Weighted cluster bounds for the t–J model on the rectangular lattice at n = 7/8

Spin-½ electrons move on an infinite two-dimensional lattice, and the operators c are projected so that no site is doubly occupied. The bond vectors, in the lattice basis, are of two types:
  α (chains): (1,0), with t = 1, J = 0.5
  β (between chains): (0,1), with t = 0.3, J = 0.04
Each site has four bonds.

  H = Σ_bonds [−t T_ij + J(S_i·S_j − (1/4) n_i n_j)],

with T_ij = Σ_σ (c†_iσ c_jσ + h.c.), n_i = n_i↑ + n_i↓ and S_i the spin at i. There are n = 7/8 electrons per site, and e is the ground-state energy per site. How well do clusters of 2 to 10 sites bound e from below?

Bounds are rounded outwards (lower ones down, upper ones up). Unless stated otherwise, gaps and percentages come from the printed numbers.

Single bonds. Sharing each site's terms equally among its bonds writes H − μ Σ n_i, with μ = 2, as a sum of two-site operators h.
  α, 1 per cell: h = −T_12 + 0.5 S_1·S_2 − 0.125 n_1 n_2 − 0.5(n_1 + n_2). With N = 0 to 2 electrons the lowest levels are 0, −1.5 and −1.5.
  β, 1 per cell: h = −0.3 T_12 + 0.04 S_1·S_2 − 0.01 n_1 n_2 − 0.5(n_1 + n_2). The levels are 0, −0.8 and −1.04.
A cell has ⟨Σ n_i⟩ = 0.875, so e ≥ −1.5 − 1.04 + 2 × 0.875 = −0.7900.

Upper bounds come from trial states. Uncorrelated sites, filled at random, have energy about −0.1034. A Fermi sea with one fixed spin direction on each site in a quadrupled cell (a net spin of 0.19 per site, densities that differ by up to 0.25 on equivalent sites) gives e ≤ −0.3624. Separate strips holding 3/4 of the bonds, in matrix-product states of bond dimension 120, give e ≤ −0.5171. A gap is the distance from a lower bound to −0.5171, relative to the energy −0.1034 + 0.5171 = 0.4137 gained over the uncorrelated sites.

Anderson's clusters. Averaging a ground state over the lattice's symmetries keeps its energy and gives equivalent terms equal means. So if a cluster operator h has the same total coefficient, for each type of term, as one cell of H − μ Σ n_i, then e − 0.875μ = ⟨h⟩, which is at least the lowest level λ of h over all sectors of particle number and Sᶻ. Each bound has its own best μ, and a cluster's means refer to a mixture of the lowest states of h with the right density. The table gives the lower bound on e when each total is shared equally, and when the shares are optimized. Sites are named by position, so 10 is the site at (1,0).
row | sites | shape | bonds | largest sector | equal weights | optimized | gap | seconds
(a) | 00 01 10 | path | 1α 1β | 6 | −0.7305 | −0.7117 | 47% | <0.1
(b) | 00 01 10 11 | 4-ring | 2α 2β | 12 | −0.6756 | −0.6756 | 38% | <0.1
(c) | 01 10 11 21 | star | 2α 1β | 12 | −0.6442 | −0.6044 | 21% | <0.1
(d) | 00 01 10 11 20 | 4-ring, one dangling site | 3α 2β | 30 | −0.6397 | −0.5966 | 19% | 0.1
(e) | 01 10 11 12 21 | star | 2α 2β | 30 | −0.6927 | −0.5955 | 19% | <0.1
(f) | 00 01 10 11 20 21 | two 4-rings | 4α 3β | 90 | −0.6023 | −0.5933 | 18% | 0.1
(g) | 01 02 10 11 12 21 | 4-ring, two dangling sites | 3α 3β | 90 | −0.6754 | −0.5905 | 18% | 0.3
(h) | 00 01 10 11 20 21 30 | two 4-rings, one dangling site | 5α 3β | 210 | −0.6067 | −0.5822 | 16% | 0.6
(i) | 00 01 02 10 11 12 21 | two 4-rings, one dangling site | 4α 4β | 210 | −0.6680 | −0.5883 | 17% | 0.5
(j) | 00 01 10 11 20 21 30 31 | three 4-rings | 6α 4β | 560 | −0.5953 | −0.5704 | 13% | 0.6
(k) | 01 10 11 12 20 21 22 31 | two 4-rings, two dangling sites | 5α 4β | 560 | −0.6511 | −0.5781 | 15% | 0.8
(l) | 00 01 10 11 20 21 30 31 40 | three 4-rings, one dangling site | 7α 4β | 1680 | −0.5926 | −0.5644 | 11% | 4
(m) | 01 02 10 11 12 20 21 22 31 | three 4-rings, one dangling site | 6α 5β | 1680 | −0.6217 | −0.5739 | 14% | 6
(n) | 00 01 10 11 20 21 30 31 40 41 | four 4-rings | 8α 5β | 4200 | −0.5794 | −0.5595 | 10% | 4
(o) | 01 02 10 11 12 13 20 21 22 31 | three 4-rings, two dangling sites | 6α 6β | 4200 | −0.6346 | −0.5734 | 14% | 24
With equal weights (e), (g), (h), (i), (k), (m) and (o) each lose to some smaller cluster. Optimized, (j) with 8 sites beats every equal-weight row. At equal size, optimized (c) beats (b), (e) beats (d) and (g) beats (f) despite having fewer bonds.

Number the sites as listed, from 1. Row (a) has bonds α 13, β 12. Its optimized weights, at μ = 1.61, round to
  h = −T_13 − 0.3 T_12 + 0.5 S_1·S_3 + 0.04 S_1·S_2 − 0.125 n_1 n_3 − 0.01 n_1 n_2 − 0.79 n_1 − 0.29 n_2 − 0.53 n_3.
With 0, 1, 2, … electrons the lowest levels are about 0.00, −1.70, −2.120, −2.121. The proved minimum gives e ≥ −2.1207 + 1.61 × 0.875 ≥ −0.7120. A separate certificate, not shown, has less rounded coefficients, and its own minimum over all particle numbers gives −0.7117.

Row (f) has bonds α 13 24 35 46, β 12 34 56. Its optimized weights, at μ = 1.55, round to
  h = −(T_13 + T_24 + T_35 + T_46)/4 − 0.07(T_12 + T_56)/2 − 0.23 T_34 + 0.5(S_1·S_3 + S_2·S_4 + S_3·S_5 + S_4·S_6)/4 + 0.04(S_1·S_2 + S_5·S_6)/2 − 0.125(n_1 n_3 + n_2 n_4 + n_3 n_5 + n_4 n_6)/4 + 0.12(n_1 n_2 + n_5 n_6)/2 − 0.13 n_3 n_4 − 0.97(n_1 + n_2 + n_5 + n_6)/4 − 0.58(n_3 + n_4)/2.
The levels are about 0.00, −0.77, −1.35, −1.66, −1.901, −1.950, −1.949. The proved minimum gives e ≥ −1.9498 + 1.55 × 0.875 ≥ −0.5936. A separate certificate with less rounded coefficients gives −0.5933.

Row (g) has bonds α 14 25 46, β 12 34 45. Its optimized weights, at μ = 1.581, round to
  h = −0.423 T_14 − 0.203 T_25 − 0.374 T_46 − 0.035 T_12 − 0.1 T_34 − 0.165 T_45 + 0.242 S_1·S_4 + 0.014 S_2·S_5 + 0.244 S_4·S_6 + 0.016 S_1·S_2 + 0.019 S_3·S_4 + 0.005 S_4·S_5 − 0.175 n_1 n_4 + 0.074 n_2 n_5 − 0.024 n_4 n_6 + 0.06 n_1 n_2 + 0.024 n_3 n_4 − 0.094 n_4 n_5 − 0.23 n_1 − 0.337 n_2 − 0.064 n_3 − 0.447 n_4 − 0.257 n_5 − 0.246 n_6.
The levels are about 0.00, −0.95, −1.50, −1.88, −1.943, −1.974, −1.974. The proved minimum gives e ≥ −1.9740 + 1.581 × 0.875 ≥ −0.5907. A separate certificate with less rounded coefficients gives −0.5905.

Row (j) has bonds α 13 24 35 46 57 68, β 12 34 56 78. In its certificate, at μ = 1.37, h is the sum over rows of the coefficient times the average of the operators.
operators | equal share | mean at equal shares (uncertified) | optimized coefficient, rounded
T_ij on α bonds, total −1:
  T_13, T_24, T_57, T_68 | 2/3 | 0.23 | −0.56
  T_35, T_46 | 1/3 | 0.31 | −0.44
T_ij on β bonds, total −0.3:
  T_12, T_78 | 1/2 | 0.12 | −0.05
  T_34, T_56 | 1/2 | 0.19 | −0.25
S_i·S_j on α bonds, total 0.5:
  S_1·S_3, S_2·S_4, S_5·S_7, S_6·S_8 | 2/3 | −0.50 | 0.25
  S_3·S_5, S_4·S_6 | 1/3 | −0.17 | 0.25
n_i n_j on α bonds, total −0.125:
  n_1 n_3, n_2 n_4, n_5 n_7, n_6 n_8 | 2/3 | 0.75 | −0.03
  n_3 n_5, n_4 n_6 | 1/3 | 0.68 | −0.095
S_i·S_j on β bonds, total 0.04:
  S_1·S_2, S_7·S_8 | 1/2 | 0.05 | 0.06
  S_3·S_4, S_5·S_6 | 1/2 | 0.01 | −0.02
n_i n_j on β bonds, total −0.01:
  n_1 n_2, n_7 n_8 | 1/2 | 0.82 | 0.11
  n_3 n_4, n_5 n_6 | 1/2 | 0.68 | −0.12
n_i, total −1.37:
  n_1, n_2, n_7, n_8 | 1/2 | 0.91 | −0.61
  n_3, n_4, n_5, n_6 | 1/2 | 0.84 | −0.76
The levels are about 0.00, −0.58, −1.05, −1.32, −1.55, −1.68, −1.768, −1.769, −1.767. The proved minimum gives e ≥ −1.7695 + 1.37 × 0.875 ≥ −0.5708. A separate certificate with less rounded coefficients gives −0.5704. Equal weights let ⟨S_3·S_5⟩ exceed ⟨S_1·S_3⟩ by 0.33, and the optimum brings both to about −0.37.

Reweighting (j) gains 0.0249, or 32% of its gap at equal weights. By the unrounded bounds of separate runs, reweighting only S_i·S_j gives 73% of that gain, only n_i n_j gives 27%, only n_i gives 27% and only T_ij gives 22%. Reweighting all but S_i·S_j gives 33%, all but n_i n_j gives over 99%, all but n_i gives over 99% and all but T_ij gives 80%.

The gap 0.0533 of (j) splits among the terms of H by the difference of their uncertified means:
term | coefficient per site | mean in the bound | in the best trial state | part of the gap
T_ij on α bonds | −1 | 0.24085 | 0.23635 | 0.0045
T_ij on β bonds | −0.3 | 0.15308 | 0.03817 | 0.0345
S_i·S_j on α bonds | 0.5 | −0.36634 | −0.33472 | 0.0158
n_i n_j on α bonds | −0.125 | 0.75000 | 0.75195 | −0.0002
S_i·S_j on β bonds | 0.04 | 0.02030 | −0.00948 | −0.0012
n_i n_j on β bonds | −0.01 | 0.75000 | 0.76424 | −0.0001

Result: −0.5595 ≤ e ≤ −0.5171, a gap of 10%. The lower bound comes from row (n), by a separate certificate that is not shown. The best mean-field energy found, −0.3624, is too high by 0.1547 to 0.1971.